Barta's bound for the Heisenberg model on a 16-site fragment of the honeycomb lattice

For 16 spins 1/2, H = Σ Sᵢ·Sⱼ over 17 bonds: 1–2, 2–4, 3–4, 3–5, 4–6, 5–7, 6–8, 7–8, 8–9, 9–10, 9–11, 10–12, 11–13, 12–14, 13–14, 13–15, 15–16. Bound the lowest energy E with total Sᶻ = 0, and the step from E to the lowest energy with Sᶻ = 1.

Bounds are rounded outwards (lower ones down, upper ones up) unless marked “about”. Errors and the step's range come from the printed bounds.

Rotating the sublattice {1,4,5,8,10,11,14,15} by π about z (Marshall) makes every exchange element −1/2, so E ≥ min Hψ/ψ for any ψ > 0 on the 12,870 configurations with 8 spins down. By Lieb–Mattis the ground state has spin (8 − 8)/2 = 0, so E is its energy. If a counts antiparallel bonds, ψ = 1 has Hψ/ψ = 4.25 − a. As a is at most 17 and averages 17×2×8×8/(16×15) = 136/15, −12.75 ≤ E ≤ −4.816.

Take ψ = tᵃ with t = 1.38. Exchanging an antiparallel bond's spins adds −½t^(the change in a) to the diagonal energy. The worst configuration at each a:
a | configurations | down spins of the worst | Hψ/ψ
17 | 2 | {1,4,5,8,10,11,14,15} | −4.25 − ½(2t⁻¹ + 4t⁻² + 10t⁻³ + t⁻⁴) ≥ −8.066
16 | 6 | {2,3,6,7,10,11,14,15} | −3.75 − ½(6t⁻¹ + 4t⁻² + 6t⁻³) ≥ −8.116
15 | 32 | {1,4,5,8,9,12,13,15} | −3.25 − ½(t + 7t⁻¹ + 4t⁻² + 3t⁻³) ≥ −8.098
14 | 110 | {1,4,5,8,9,10,14,15} | −2.75 − ½(t³ + 1 + 6t⁻¹ + 3t⁻² + 3t⁻³) ≥ −8.097
13 | 380 | {2,3,7,8,9,12,13,15} | −2.25 − ½(t³ + t + 1 + 7t⁻¹ + 3t⁻²) ≥ −8.078
12 | 972 | {2,3,7,8,9,10,14,15} | −1.75 − ½(2t³ + 2 + 6t⁻¹ + 2t⁻²) ≥ −8.078
11 | 1608 | {1,3,6,7,8,12,13,15} | −1.25 − ½(t⁴ + 4t + 2 + 2t⁻¹ + 2t⁻²) ≥ −8.074
10 | 2200 | {2,4,5,7,10,11,13,15} | −0.75 − ½(2t³ + 4t + 2 + 2t⁻¹) ≥ −7.863
9 | 2524 | {2,4,5,9,10,11,13,15} | −0.25 − ½(t⁴ + t³ + t² + 3t + 1 + t⁻¹ + t⁻²) ≥ −7.525
8 | 2192 | {1,3,5,8,9,11,13,14} | 0.25 − ½(3t³ + t² + 2t + 1 + t⁻¹) ≥ −6.887
7 | 1544 | {2,3,4,9,10,11,13,15} | 0.75 − ½(t⁴ + 2t³ + 2t² + 2t) ≥ −6.976
6 | 818 | {3,4,6,8,9,11,13,14} | 1.25 − ½(4t³ + 2t²) ≥ −5.911
5 | 372 | {1…5,9,10,11} | 1.75 − ½(t⁴ + 2t³ + 2t²) ≥ −4.596
4 | 92 | {3…8,12,14} | 2.25 − ½(t⁴ + 2t³ + t²) ≥ −3.144
3 | 16 | {1,2,9…14} | 2.75 − ½(t⁴ + 2t³) ≥ −1.692
1 | 2 | {1…8} | 3.75 − ½(t⁴) ≥ 1.936
So E ≥ −8.116. Raising t worsens the row a = 13, and lowering it a = 16. Numerically, those values of a hold 19% and 8.4% of the true state's weight.

For comparison, H is the sum of the stars of 1, 2 and 3 bonds around {1,4,5,8,10,11,14,15}, with the minima −(1 + 2)/4, −(2 + 2)/4 and −(3 + 2)/4, so E ≥ −0.75 − 5×1 − 2×1.25 = −8.25.

The eigenvector certifies −7.42719 ≤ E ≤ −7.42718. Barta's and Rayleigh's bounds, each optimized, with parameters counted after symmetry and errors relative to that upper end:
  tᵃ (1 parameter): −8.096 (9.0%) and −6.916 (6.9%)
  a factor per bond (9 parameters, 0.1 s): −7.848 (5.7%) and −7.149 (3.7%)
  + pairs at distance 2 (20 parameters, 0.4 s): −7.780 (4.8%) and −7.256 (2.3%)
  + all pairs (56 parameters, 2 s): −7.583 (2.1%) and −7.4216 (0.075%)
Rayleigh's best t is about 1.666, and at its unrounded value Barta's bound is about −12.2.

With 7 spins down, such functions give [−7.23, −6.94]. So by them alone the singlet–triplet gap lies between −7.23 + 7.4216 = 0.1916 and −6.94 + 7.583 = 0.643. That sector's eigenvector certifies [−6.96226, −6.96225], and the two eigenvectors narrow the difference to [0.46492, 0.46494].